Two qubits with XY exchange, and one mode with tilted coupling

With Pauli matrices X, Y, Z and an untruncated oscillator a, in units of a's quantum,
H = 0.5(Z₁ + Z₂) − 0.25(X₁X₂ + Y₁Y₂) + a†a + (0.8(X₁ − X₂) + 0.4(Z₁ − Z₂))(a + a†).
Bound the ground energy E from below, by sums of squares and by constraints on the ground state's moments.

Bounds are rounded outwards (lower ones down, upper ones up). Gaps and percentages come from the printed numbers, unless stated otherwise.

H is real and commutes with the relabelling (2 → 1, 1 → 2, a → −a). A Ritz state with up to 20 quanta gives E ≤ −3.085035, which is S ≈ 2.09 below the uncoupled level at −1.000. Dropping the square A†A with A = 0.8(X₁ − X₂) + 0.4(Z₁ − Z₂) + a leaves −1.6 + 0.5(Z₁ + Z₂) + 1.03X₁X₂ + 0.64(X₁Z₂ + Z₁X₂) − 0.25Y₁Y₂ + 0.32Z₁Z₂, so E ≥ −3.5292, a gap of 0.21 S.

Any other squares A†A may be dropped too, if what remains acts on the qubits alone. Letting A combine a, a† and qubit operators of the same symmetry gives −3.1849, closing 78% of that gap. Further terms in A, the best pair first, with the runners-up in brackets:
Z₁Z₂a and Z₁Z₂a†: −3.1257, 91% closed (in their place, the pair with Y₁Y₂a would reach about −3.1266 and that with X₁X₂a −3.1273).
(Z₁a + Z₂a) and (Z₁a† + Z₂a†): −3.1176, 93% closed (in their place, the pair with X₁X₂a would reach about −3.1181 and that with Y₁Y₂a −3.1181).
(i(X₁Y₂a + Y₁X₂a)) and (i(X₁Y₂a† + Y₁X₂a†)): −3.1120, 94% closed (in their place, the pair with X₁X₂a would reach about −3.1133 and that with Y₁Y₂a −3.1133).
X₁X₂a and X₁X₂a†: −3.1105, 94% closed (in their place, the pair with Y₁Y₂a would reach about −3.1105 and that with (X₁a + X₂a) −3.1120).

Pruned and rounded, such a certificate is H = R + Σ Qᵢⱼvᵢ†vⱼ, with Q positive semidefinite and given by its lower triangle:
v = (X₁ − X₂, i(Y₁ − Y₂), Z₁ − Z₂, X₁Z₂ − Z₁X₂, i(Y₁Z₂ − Z₁Y₂), a, a†, Z₁Z₂a, Z₁Z₂a†),
Q = [0.329; −0.079, 0.194; 0.15, −0.026, 0.161; 0.03, −0.186, 0.026, 0.194; 0.037, 0.03, −0.15, −0.079, 0.329; 0.373, −0.028, 0.197, −0.02, 0.013, 0.476; 0.027, −0.028, 0.003, 0.02, 0.013, 0, 0.024; 0.013, −0.02, −0.197, −0.028, 0.373, −0.017, 0, 0.476; 0.013, 0.02, −0.003, −0.028, 0.027, 0, 0.017, 0, 0.024].
Expanding reproduces H's terms with oscillators, here up to adjoints and relabelling:
X₁a: 0.373 + 0.027 + 0.373 + 0.027 = 0.8
Z₁a: 0.197 + 0.003 + 0.197 + 0.003 = 0.4
a†a: 0.476 + 0.024 + 0.476 + 0.024 = 1
iY₁a: 0.028 − 0.028 + 0.028 − 0.028 = 0
X₁Z₂a: −0.02 + 0.02 − 0.02 + 0.02 = 0
iY₁Z₂a: −0.013 + 0.013 − 0.013 + 0.013 = 0
Z₁Z₂a†a: −2·0.017 + 2·0.017 = 0
What remains is R = −2.462 + 0.104(X₁ + X₂) + 0.064(Z₁ + Z₂) + 0.322X₁X₂ + 0.6(X₁Z₂ + Z₁X₂) + 0.674Y₁Y₂ − 0.308Z₁Z₂, whose lowest eigenvalue gives E ≥ −3.15. This short version closes 85% of the first gap.

Allowing every A that is linear in the oscillator is the same as minimizing ⟨H⟩ over moments of degree 2 with all ⟨A†A⟩ ≥ 0, and gives −3.1105. An eigenstate also has ⟨[H, O]⟩ = 0, which that optimum violates. Of the most violated cases, these four gain most, with shares from unrounded bounds:
[H, X₁Z₂a] = 0.4X₁ − 0.8Z₂ + 0.8iX₁Y₂ + 0.4iY₁Z₂ + 0.5iY₂a − X₁Z₂a + iY₁Z₂a + 1.6i(X₁Y₂a² + X₁Y₂a†a) + 0.8i(Y₁Z₂a² + Y₁Z₂a†a) has the mean −0.24. Imposed alone, it closes 47% of what is left.
[H, Z₁a] = −0.4 − 0.8iY₁ + 0.8Z₁X₂ + 0.4Z₁Z₂ − Z₁a − 0.5i(X₁Y₂a − Y₁X₂a) − 1.6i(Y₁a² + Y₁a†a) has the mean 0.060. Imposed alone, it closes 19% of what is left.
[H, X₁a] = −0.8 + 0.4iY₁ + 0.8X₁X₂ + 0.4X₁Z₂ − X₁a + iY₁a + 0.5iZ₁Y₂a + 0.8i(Y₁a² + Y₁a†a) has the mean 0.034. Imposed alone, it closes 6.0% of what is left.
[H, iY₁a] = 0.4X₁ − 0.8Z₁ + 0.8iY₁X₂ + 0.4iY₁Z₂ + X₁a − iY₁a + 0.5Z₁X₂a + 0.8(X₁a² + X₁a†a) − 1.6(Z₁a² + Z₁a†a) has the mean 0.24. Imposed alone, it closes 5.6% of what is left.
A ground state has ⟨O†[H, O]⟩ ≥ 0 as well, since O cannot lower its energy. One case limits the fourth moment:
O = a²: ⟨1.6(X₁a†²a − X₂a†²a) + 0.8(Z₁a†²a − Z₂a†²a) + 2a†²a²⟩ ≤ 0.

In the table O runs over the products whose commutator fits the degree, and ⟨Oᵢ†[H, Oⱼ]⟩ is a positive matrix.
constraints | moments | lower bound | gap/S | time
degree 2: squares | 29 | −3.1105 | 0.012 | 10 ms
and [H, O] | 29 | −3.0919 | 0.0033 | 10 ms
and O†[H, O] | 29 | −3.0919 | 0.0033 | 30 ms
degree 4: squares alone | 68 | −3.1105 | 0.012 | 50 ms
and O†[H, O] for O = a² | 68 | −3.0911 | 0.0029 | 30 ms
and [H, O] | 68 | −3.08579 | 3.6e-4 | 40 ms
and O†[H, O] | 68 | −3.085054 | 9.1e-6 | 0.2 s
Squares of degree 4 alone gain nothing, as their quartic terms cannot cancel. The solver's residuals are bounded with the ground state's ‖aᵏψ‖ ≤ 2.4ᵏ, which follows from taking those powers for O. Maximizing ⟨H⟩ under the last row's constraints gives E ≤ −3.0836 with no trial state.

With ⟨H⟩ held below the Ritz bound, the sixth row encloses these moments of the equal mixture of ground states:
moment | first row's optimum (uncertified) | proved
⟨Z₁⟩ | −0.153 | [−0.153, −0.146]
⟨X₁X₂⟩ | −0.726 | [−0.741, −0.735]
⟨Y₁Y₂⟩ | 0.122 | [0.053, 0.059]
⟨X₁a⟩ | −1.518 | [−1.53, −1.51]
⟨Z₁a⟩ | −0.806 | [−0.809, −0.801]
⟨a²⟩ | 3.074 | [3.06, 3.10]
⟨a†a⟩ | 3.040 | [3.03, 3.08]